Contact forces on a line: energy bounds for AAABBB with masses 1 : 2

Particles on a continuous line, at zero total momentum, have H = Σpᵢ²/2mᵢ − Σgᵢⱼ δ(xᵢ − xⱼ), with ħ = 1, masses m_A = 1 and m_B = 2, and couplings g_AA = 0, g_AB = 1 and g_BB = 0. Like particles are bosons. Bound the bottom E of the spectrum of AAABBB, and test its stability.

Bounds given as decimals are rounded outwards (lower ones down, upper ones up), and decimal values of ε down. Percentages come from the printed numbers.

Pairs. If the kinetic energy is shared out as Σaᵢⱼpᵢⱼ², with pᵢⱼ conjugate to xᵢ − xⱼ, each attractive pair contributes at least −g²/4a. With μ the reduced mass, the naive a = 1/(10μ) drops the pairs' overall motion, and Hall and Post's a = (mᵢ + mⱼ)/(2μΣm) does not. Their optimized version also mixes spectators' momenta into each pᵢⱼ (particles are numbered alphabetically). Percentages are gaps to the best upper bound, relative to its size.
The attractive pairs AB get a = 3/20 and E ≥ 9 × (−5/3) = −15 (222%), or a = 1/4 and E ≥ 9 × (−1) = −9 (93%). With p₁₄ = (p₁ − p₄)/2 − (6/41)(p₂ + p₃) − (7/164)(p₅ + p₆), the shares can be a = 0.39786, rounded down, and E ≥ −5.656 (21%).

Orderings. Cut space into the orderings of the particles, and split each contact's g into shares y and y′ for the two orderings that meet there. In one ordering, give the particles numbers u that step up by y from left to right. Completing the squares |∂ᵢΨ + 2mᵢuᵢΨ|², with Σmu shifted to 0, absorbs those shares and leaves the energy ε = −2[Σmu² − (Σmu)²/Σm], so E ≥ min ε. One choice is y = g/2. Another is Barta's, 2mᵢuᵢ = −∂ᵢ ln ψ for ψ = exp(−Σκᵢⱼ|xᵢ − xⱼ|) with κ = μg, and then ε is ψ's local energy. Mirror images are counted together.
Here κ = 0 (AA), 2/3 (AB) and 0 (BB).
ordering | ε for y = g/2 | 2mu from ψ | its ε
AAABBB | −1 | −2, −2, −2, 2, 2, 2 | −9
AABABB | −61/9 | −2, −2, 2/3, −2/3, 2, 2 | −19/3
AABBAB | −5 | −2, −2, 2/3, 2/3, 2/3, 2 | −49/9
AABBBA | −13/9 | −2, −2, 2/3, 2/3, 2/3, 2 | −19/3
ABAABB | −5 | −2, −2/3, −2/3, −2/3, 2, 2 | −41/9
ABABAB | −13 | −2, −2/3, −2/3, 2/3, 2/3, 2 | −11/3
ABABBA | −61/9 | −2, −2/3, −2/3, 2/3, 2/3, 2 | −41/9
ABBAAB | −37/9 | −2, −2/3, −2/3, 2/3, 2/3, 2 | −11/3
BAAABB | −25/9 | −2, −2/3, −2/3, −2/3, 2, 2 | −11/3
BAABAB | −85/9 | −2, −2/3, −2/3, 2/3, 2/3, 2 | −25/9
Halving is limited by ABABAB, where u = (0, 1/2, 1, 3/2, 2, 5/2) and E ≥ −2[45/2 − 12²/9] = −13 (179%). Barta's choice is limited by AAABBB, and gives E ≥ −9 (93%).

Best shares. Maximizing min ε, with y + y′ ≥ g at each contact, is a convex problem, whose solution is rounded here. The last column compares its multipliers with the orderings' probabilities in the best one-term trial state, each rounded so that they add up to 1.
ordering | y | ε | probability
AAABBB | 0, 0, 1.09, 0, 0 | −4.753 | 0.075 / 0.049
AABABB | 0, 0.8, −0.09, 0.62, 0 | −4.783 | 0.091 / 0.073
AABBAB | 0, 0.89, 0, 0.38, 0.19 | −4.742 | 0.109 / 0.099
AABBBA | 0, 0.96, 0, 0, 0.81 | −4.725 | 0.140 / 0.120
ABAABB | 0.55, 0.2, 0, 0.72, 0 | −4.768 | 0.089 / 0.090
ABABAB | 0.61, 0.11, 0.39, 0.28, 0.25 | −4.750 | 0.109 / 0.123
ABABBA | 0.66, 0.04, 0.5, 0, 0.75 | −4.756 | 0.147 / 0.148
ABBAAB | 0.69, 0, 0.61, 0, 0.34 | −4.739 | 0.106 / 0.123
BAAABB | 0.45, 0, 0, 0.8, 0 | −4.755 | 0.060 / 0.074
BAABAB | 0.39, 0, 0.5, 0.2, 0.31 | −4.748 | 0.074 / 0.101
So E ≥ −4.783, and with six decimals in y, E ≥ −4.750 (2.0%, 0.1 s).

Upper bounds. The state exp(−Σ c × gap between neighbours) is continuous if each rate c depends only on the two groups that the gap separates, and an ordering then has weight Π1/c, as does its mirror image.
Barta's ψ has c = 2 (A|AABBB), 2 (B|AAABB), 4 (AA|ABBB), 8/3 (AB|AABB), 4 (BB|AAAB), 6 (AAA|BBB) and 10/3 (AAB|ABB), and the weighted mean of its ε gives E ≤ −4.489. Rates (1.9, 2.3, 3.7, 3, 4.1, 5.3, 3.6) give −4.630, and a sum of six such terms gives −4.658 (8.3 s).

Result. The same method bounds the fragments, whose energies are the break-up thresholds. For the whole cluster, −4.750 ≤ E ≤ −4.658. The thresholds obey E(AABBB) ≥ −2.889, E(AAABB) ≥ −2.713, E(AABB) + E(AB) ≥ −2.026 and E(ABB) + E(AAB) ≥ −1.451, and the rest are no lower than the last, so AAABBB is stable by at least 1.7.